Bose–Hubbard model on the nbo net at fixed chemical potential: moment bootstrap

Each site of the infinite nbo net (the face and edge centres of a cubic lattice, with square-planar bonds) holds any number of bosons, n = b†b. A site has 4 neighbours.
H = −Σ_⟨ij⟩ (b_i†b_j + h.c.) + 15 Σ n_i(n_i − 1) − 12 Σ n_i.
Bound e, the lowest energy per site over all particle numbers.

Bounds and proved ranges are rounded outwards (lower ends down, upper ends up). Gaps come from the rounded bounds.

For a first lower bound, dropping (b_i − b_j)†(b_i − b_j) ≥ 0 from every bond leaves 15n(n − 1) − 16n on each site. For n = 0, 1, 2, … this convex function starts 0, −16, −2, 42, so e ≥ −16.

Trial states give the upper bounds −12 from mean-field theory, which has n = 1; −12.099 from a product of clusters of 4 sites. A pair gas starts from n = 1 everywhere, with energy −12. Exciting a bond to the normalized first-order correction to its two sites costs Δ = 30, with matrix element τ = 2. Let ψ be the square root of a distribution that excites disjoint bonds with weight y² each, y = 0.065. As ψ ≥ 0 and no off-diagonal element of H is positive, other hops can be dropped, and a bond that is excited with probability w adds at most w(Δ − 2τ/y). The monomer–dimer recursion gives w ≥ 0.004104. With 2 bonds per site that adds at most −0.258, so e ≤ −12.258.

The bootstrap works with the moments of a large periodic lattice's ground state, which stays a ground state when averaged over the space group, complex conjugation and the global phase. Let 1 be a neighbour of site 0, and average over the choices. Then
e = −12⟨n⟩ + 15⟨b†²b²⟩ − 4⟨b₀†b₁⟩.
Minimizing this under constraints that the ground state obeys gives a lower bound. For any operators O, the matrix ⟨O†O′⟩ is positive (positivity), and ⟨[H, O]⟩ = 0 (stationarity). As no O can lower the energy, the matrix G(O, O′) = ½⟨O†[H, O′] + O′†[H, O]⟩ is positive too (stability). For example,
G(b, b) = 12⟨n⟩ − 30⟨b†²b²⟩ + 4⟨b₀†b₁⟩
G(b†, b†) = −12 + 48⟨n⟩ + 30⟨b†²b²⟩ − 4⟨b₀†b₁⟩
G(n, n) = 4⟨b₀†b₁⟩
G(b², b²) = −6⟨b†²b²⟩ − 60⟨b†³b³⟩ + 8⟨b₀†²b₀b₁⟩
G(b†b², b†b²) = −18⟨b†²b²⟩ − 78⟨b†³b³⟩ − 30⟨b†⁴b⁴⟩ + 8⟨b₀†²b₀b₁⟩ + 4⟨b₀†³b₀²b₁⟩
G(b†², b†²) = 12 + 384⟨n⟩ + 366⟨b†²b²⟩ + 60⟨b†³b³⟩ − 16⟨b₀†b₁⟩ − 8⟨b₀†²b₀b₁⟩
G(b, b†b²) = −18⟨b†²b²⟩ − 30⟨b†³b³⟩ + 4⟨b₀†²b₀b₁⟩

The first rung is positivity for the operators 1, b₀², b₀³, and b, b† and n on site 0 and its 4 neighbours. Later rungs add stationarity and stability, which grow with the moments in use, and these groups of operators with their adjoints (not counting any that the first rung has):
hops (8 operators): b_i†b_j, n_j on bonds at site 0
far (24 operators): b within two steps
two-step (36 operators): b_i†b_k for two-step paths that contain site 0
cubics (42 operators): b_i, n_i b_i, n_i b_j, b_i†b_j² on the hops' bonds
pairs (17 operators): b_i², b_i b_j there
quartics (25 operators): b_i†²b_i², b_i†²b_i b_j, n_i n_j there
integers: ⟨O†(n₀ − m)(n₀ − m − 1)O′⟩ is positive, for m = 0…3 and O of degree 2 or less
Each dual certificate is checked in interval arithmetic. Its residual is controlled by a priori bounds ⟨b†ᵏbᵏ⟩ ≤ 1.6, 0.82, 0.19, 0.078, … for k = 1, 2, …, which follow from G(bᵏ, bᵏ) ≥ 0.

Each row keeps the earlier constraints. Where there was a choice, the first column shows the gap that each candidate would leave, and the best was taken. Gaps to −12.258 are relative to the size of the best trial state's retained hopping energy, which is 0.505.
gap if added | added | moments | largest matrix | e ≥ | gap | seconds (other candidates excluded)
– | first rung | 9 | 6 | −16.017 | 744% | 0.02
– | stationarity and stability | 15 | 6 | −16.017 | 744% | 0.03
hops 99%, far 744%, two-step 419%, cubics 75%, pairs 744%, quartics 633%, integers 741% | cubics | 57 | 26 | −12.639 | 75% | 0.06
hops 37%, far 66%, two-step 56%, pairs 70%, quartics 38%, integers 31% | integers | 87 | 26 | −12.414 | 31% | 0.1
hops 29%, far 15%, two-step 31%, pairs 31%, quartics 31% | far | 137 | 38 | −12.334 | 15% | 0.3
hops 15%, two-step 15%, pairs 15%, quartics 15% | pairs | 160 | 38 | −12.332 | 15% | 0.6
hops 15%*, two-step 15%, quartics 13% | quartics | 185 | 38 | −12.325 | 13% | 0.3
hops 11%, two-step 11% | hops | 453 | 39 | −12.314 | 11% | 1
– | two-step | 499 | 75 | −12.303 | 8.9% | 2
The last rung has 55 stationarity equations. Its gap is 59% without stability, 15%* without quartics, 14% without cubics, 13% without far, 11% without hops, 11% without two-step, 9.1% without stationarity, 9.1% without integers and still 8.9% without pairs. An asterisk means that the solver stalled short of the optimum, and the entry is the best that was certified with those constraints or some of them.

Some optimal moments of the first and last rungs follow. They are uncertified, and quantities at an optimum use their unrounded values. Extremizing a moment on the last rung, with the energy held below the best trial state's, proves a range for it. A dash marks a first-rung moment that isn't in e.
moment | first rung | last rung | proved range
⟨n⟩ | 1.033 | 0.999 | 0.987 to 1.003
⟨b†²b²⟩ | 0.034 | 0.026 | 0.015 to 0.032
⟨b₀†b₁⟩ | 1.033 | 0.175 | 0.124 to 0.212
⟨n₀n₁⟩ | – | 0.991 | 0.966 to 1.002
⟨b†³b³⟩ | – | 0.00020 | 0.0000001 to 0.00052
At the last optimum, G(b, b†b²)² ≤ G(b, b) G(b†b², b†b²) reads 0.103² ≤ 11.9 × 0.253. The bounds leave open whether the density is exactly 1. Maximizing e under the same constraints, with no trial state, gives e ≤ −12.058. In all, −12.303 ≤ e ≤ −12.258. Fitted to the last rung's moments, the operator A ≈ b₀ + 30.2n₀b₀ − 1.75 Σ_j b_j − 0.3n₀ Σ_j b_j − 1.03 Σ_j n_j b_j has ⟨A†A⟩ = 0.057 before rounding, against 1.0 for its first term alone, so its square is a nearly tight constraint.

With stationarity, stability, cubics, integers and far added, at other chemical potentials:
coefficient of Σ n | e ≥ | trial state's e | ⟨n⟩
3 | −0.177 | −0.082 | 0.08 to 0.33
−9/2 | −4.89 | −4.75 | 0.79 to 1.01
−39/2 | −19.849 | −19.758 | 0.996 to 1.080
−27 | −29.36 | −28.26 | 1.14 to 1.71